Weighted Anderson clusters for the spin-(1, ½) Heisenberg ladder with staggered dimerization

Each cell n ∈ ℤ has spins aₙ and bₙ of lengths 1 and ½ (ħ = 1), and

H = Σₙ [bₙ·aₙ₊₁ + 2 aₙ·bₙ₊₁ + 0.5 aₙ·bₙ].

Bound the ground-state energy per cell, e, by sharing each coupling among its copies in a finite cluster, equally and then optimally.

Gaps and percentage ranges come from the printed, rounded bounds, and the ranges are rounded outwards (lower ends down, upper ends up).

If the translates of K add up to H, then e is at least K's lowest level. All bounds are verified and rounded outwards. On the consecutive sites a₁, b₁, a₂, b₂ (written a₁…b₂), equal shares give

K = b₁·a₂ + 2 a₁·b₂ + (1/4) (a₁·b₁ + a₂·b₂).

For total spin 1, with a₁ + b₁ and a₁ + b₁ + a₂ of lengths (½, ½), (3/2, ½), (½, 3/2) or (3/2, 3/2), the matrix is [[−1/18, √2/9, −29√2/36, −2√10/9], [√2/9, −7/36, 2/9, −13√5/36], [−29√2/36, 2/9, −125/72, 5√5/9], [−2√10/9, −13√5/36, 5√5/9, −109/72]]. The sectors of K begin at −(7 + √249)/8 ≈ −2.847 for total spin 0 (2 multiplets), −3.101 for 1 (4), −1.479 for 2 (3) and 1.75 for 3 (1). The lowest is a root of 512λ⁴ + 1792λ³ − 312λ² − 2986λ − 165. So e ≥ −3.101.

On a₁…a₃, equal shares give

K = (1/2) (b₁·a₂ + b₂·a₃) + 2 a₁·b₂ + (1/4) (a₁·b₁ + a₂·b₂).

The sectors of K begin at −2.461 for total spin 0 (4 multiplets), −2.616 for 1 (9), −2.7652 for 2 (8), −1.858 for 3 (4) and 1.75 for 4 (1). So e ≥ −2.766.

The lowest multiplet has ⟨b₁·a₂⟩ = −0.92 and ⟨b₂·a₃⟩ = −0.37; ⟨a₁·b₁⟩ = −0.46 and ⟨a₂·b₂⟩ = −0.32. To first order, moving part of a positive coupling to a copy with a higher mean raises the level. Optimizing and rounding gives

K = b₂·a₃ + 2 a₁·b₂ + 0.5 a₂·b₂.

For total spin 3, with a₁ + b₁, a₁ + b₁ + a₂ and a₁ + b₁ + a₂ + b₂ of lengths (½, 3/2, 2), (3/2, 3/2, 2), (3/2, 5/2, 2) or (3/2, 5/2, 3), the matrix is [[17/12, −2√5/15, −2√5/5, 0], [−2√5/15, 4/3, −1/2, 0], [−2√5/5, −1/2, −25/12, √5/3], [0, 0, √5/3, 13/12]]. The sectors of K begin at −2.133 for total spin 0, −2.296 for 1, −2.5243 for 2, −2.5243 for 3 and 1.75 for 4. The lowest is a root of 16λ³ − 77λ + 63. So e ≥ −2.525. These shares leave b₁ out altogether.

Matrix-product states of bond dimension χ give e ≤ −2.095 (χ = 2), −2.440 (χ = 4), −2.445 (χ = 8) and −2.446 (χ = 16 to 48). For 9 of the 14 clusters tried, picked by their results, the table has the lower bound with equal shares, that level's total spin, and the bound with optimized shares. A gap is the distance to −2.446 as a fraction of |e| ≈ 2.446.

cluster | spins | states | equal shares | total spin | gap | optimized | gap | time
a₁…b₂ | 4 | 36 | −3.101 | 1 | 27% | −3.097 | 27% | 0.01 s
a₁…a₃ | 5 | 108 | −2.766 | 2 | 13% | −2.525 | 3.2% | 0.02 s
a₁…b₃ | 6 | 216 | −2.752 | 3/2 | 13% | −2.512 | 2.7% | 0.06 s
a₁…a₄ | 7 | 648 | −2.624 | 5/2 | 7.3% | −2.507 | 2.5% | 0.1 s
a₁…b₄ | 8 | 1296 | −2.636 | 2 | 7.8% | −2.495 | 2.0% | 0.3 s
b₁…b₅ | 9 | 2592 | −2.694 | 3/2 | 10% | −2.495 | 2.0% | 0.6 s
a₁…a₅ | 9 | 3888 | −2.578 | 3 | 5.4% | −2.482 | 1.5% | 0.9 s
a₁…b₅ | 10 | 7776 | −2.589 | 5/2 | 5.8% | −2.476 | 1.2% | 2 s
b₁…b₆ | 11 | 15552 | −2.641 | 2 | 8.0% | −2.476 | 1.2% | 5 s

So −2.476 ≤ e ≤ −2.446. The lower bound comes from the row a₁…b₅, by a separate certificate that is not printed. Optimized, a₁…a₃ already beats the −2.578 of nine spins with equal shares. The cluster b₁…b₅, which cuts a₀·b₁, a₁·b₂, a₁·b₁ on the left and b₅·a₆, a₅·b₆ on the right, leaves an optimized gap of 0.049, which is 1.4 times the 0.036 of a₁…a₅, which cuts b₀·a₁, a₀·b₁ on the left and a₄·b₅, a₅·b₆, a₅·b₅ on the right. On a₁…b₄ optimizing gains 0.141. With the rest kept equal, reweighting bₙ·aₙ₊₁ alone recovers 39% of the unrounded gain; aₙ·bₙ₊₁ alone, 11%; aₙ·bₙ alone, 6% (separate gains need not add up).

On a₁…b₅, the rounded shares below, listed from left to right, prove e ≥ −2.477. This cluster's −2.476 in the table above uses the shares before rounding. At the optimum, some state of the lowest level gives all copies of a term one mean. The means are uncertified.

term | copies' means at equal shares | new shares | common mean at the optimum | trial state
bₙ·aₙ₊₁ | −0.88, −0.47, −0.47, −0.56 | 0.02, 0.54, 0.21, 0.23 | −0.529 | −0.502
aₙ·bₙ₊₁ | −0.91, −0.88, −0.87, −0.97 | 0.94, 0.42, 0.58, 0.06 | −0.873 | −0.874
aₙ·bₙ | −0.48, −0.32, −0.34, −0.34, −0.35 | −0.02, 0.29, 0.11, 0.13, −0.01 | −0.402 | −0.394

The classical energy is −1.75, so fluctuations deepen it by 39.7 to 41.5%. Linear spin-wave theory gives −2.3702, above [−2.476, −2.446].

With coupling J on aₙ·bₙ, the cluster a₁…a₃ has these rounded best shares. The upper bounds use χ ≤ 16.

J | equal-share bound | shares of bₙ·aₙ₊₁ | aₙ·bₙ | e ≥ | e ≤
0.25 | −2.682 | 0, 1 | 0, 0.25 | −2.429 | −2.358
0.75 | −2.875 | 0, 1 | 0, 0.75 | −2.638 | −2.554
1 | −3.003 | 0, 1 | 0, 1 | −2.766 | −2.680
1.5 | −3.302 | 0, 1 | 0, 1.5 | −3.064 | −2.975